Stability against breakup of a biexciton with hole mass 1 and electron masses 10 and 3

Four point charges move in continuous three-dimensional space, with H = Σ pᵢ²/2mᵢ + Σᵢ<ⱼ qᵢqⱼ/rᵢⱼ and ħ = 1. Particles 1 to 4 have charges −1, −1, +1, +1 and masses 10, 3, 1, 1. E is the bottom of the spectrum, at zero total momentum, with identical particles symmetric in space. Labels such as 13 name groups of particles. Is there a bound state, and by how much?

All bounds are rounded outwards (lower ones down, upper ones up), with T and the required −V rounded up. Percentages come from the printed numbers and, except the first trial function's, are rounded down.

By the HVZ theorem the continuum starts at the lowest breakup into two fragments. A trial energy proves binding only against lower bounds on those. A fragment with no attraction counts as 0, and a pair with attraction −g/r and ν = 1/mᵢ + 1/mⱼ has −g²/(2ν). Triples are bounded below by a verified local energy (Barta) or by their pairs. Upper bounds come from Gaussians or from their own breakups. Rounded outwards:
13, 14: g = 1, ν = 1.1, energy [−0.45455, −0.45454]
23, 24: g = 1, ν = 4/3, energy −0.375
123, 124: [−0.46355, −0.46070], at least 1.3% below its pair 13
134: [−0.47997, −0.47748], at least 5.0% below its pair 13
234: [−0.39500, −0.39213], at least 4.5% below its pair 23

The breakups, up to symmetry, are:
fragments | their charges | energy
13 + 24 | 0, 0 | [−0.82955, −0.82954]
134 + 2 | +1, −1 | [−0.47997, −0.47748]
123 + 4 | −1, +1 | [−0.46355, −0.46070]
234 + 1 | +1, −1 | [−0.39500, −0.39213]
12 + 34 | −2, +2 | 0
The lowest is 13 + 24.

A first trial function is exp(−Σ aᵢⱼrᵢⱼ²), with a₁₃ = a₁₄ = 0.10, a₂₃ = a₂₄ = 0.066 and the rest zero. Its kinetic energy is (3/2)Σaν ≈ (3/2)(2 × 0.10 × 1.1 + 2 × 0.066 × 4/3) ≈ 0.594. Each ⟨1/r⟩ is √(8/(πΩ)), where Ω is the pair's resistance in a network of conductances aᵢⱼ: Ω₁₂ = 12.58, Ω₁₃ = Ω₁₄ = 8.012, Ω₂₃ = Ω₂₄ = 10.59, Ω₃₄ = 12.05. The potential energy is 0.4499 − 2 × 0.5638 − 2 × 0.4904 + 0.4597 ≈ −1.199. The total, about −0.605, is 27% short of −0.82955.

Sums of such Gaussians, symmetrized and with every aᵢⱼ locally optimized as a random search adds terms, under a growing cap on their widths, give in ball arithmetic the upper bounds U. Margins are relative, and rounded down.
Gaussians | U | margin below −0.82955 | seconds
1 | −0.711 | −14.3% | 0.06
3 | −0.818 | −1.40% | 0.2
8 | −0.862 | 3.91% | 0.4
20 | −0.87436 | 5.40% | 1.4
60 | −0.87688 | 5.70% | 4.0
200 | −0.87708 | 5.72% | 18

U first passes −0.82955 with eight Gaussians. The system is bound, by at least 0.0475. A separate comparison with the clamped-nuclei curve of H₂ gives E ≥ −0.9656, so the binding energy is at most 0.137.

In the last trial state (⟨1/r⟩ is rounded so as to raise the energy, and ⟨r⟩ is uncertified):
pairs | qᵢqⱼ | ⟨1/r⟩ | ⟨r⟩ | ⟨r⟩ of the pair alone
12 | +1 | 0.42926 | 2.84 | –
13, 14 | −1 | 0.69507 | 2.27 | 1.65
23, 24 | −1 | 0.59581 | 2.54 | 2.00
34 | +1 | 0.39834 | 3.27 | –
Its potential energy is thus V ≤ −1.7541, and its kinetic energy is found to be T ≤ 0.51052/m₁ + 0.33842/m₂ + 0.35662/m₃ + 0.35662/m₄. For other masses the same state, best dilated, gives E ≤ −V²/(4T). That proves binding if it's below each breakup whose fragments don't have opposite charges, since a 1/r tail binds any that do. For example:
change | T | E ≤ | those breakups ≥ | verdict
m₁ × 0.8 | 0.88987 | −0.8644 | −0.8195 (13 + 24) | bound
m₁ × 1.25 | 0.86689 | −0.8873 | −0.8380 (13 + 24) | bound
m₂ × 0.8 | 0.90531 | −0.8496 | −0.8075 (13 + 24) | bound
m₂ × 1.25 | 0.85454 | −0.9001 | −0.8493 (13 + 24) | bound
m₃ × 0.8 | 0.96626 | −0.7960 | −0.7704 (14 + 23) | bound
m₃ × 1.25 | 0.80578 | −0.9546 | −0.9306 (13 + 24) | bound
m₃ and m₄ × 0.8 | 1.0555 | −0.7287 | −0.6862 (13 + 24) | bound
m₃ and m₄ × 1.25 | 0.73446 | −1.0473 | −0.9968 (13 + 24) | bound
At the original masses it's enough that −V ≥ 1.7060 > √(4 × 0.87710 × 0.82955). The repulsions add up to at most 0.8276 and can only raise thresholds, so they could all be 5.8% stronger.

Suppose that only one level of the trial state's symmetry lay below ρ = −0.82955, which isn't proved. With the state's variance of 0.0154 and ρ − U ≥ 0.0475, Temple's inequality would give E ≥ −0.8770898 − 0.0154/0.0475 ≥ −1.202, no better than −0.9656. A further calculation, which weights the residual by the inverse kinetic energy (Lehmann and Goerisch), would give −0.877391. Without the hypothesis, this shows only that some level lies between that value and ρ.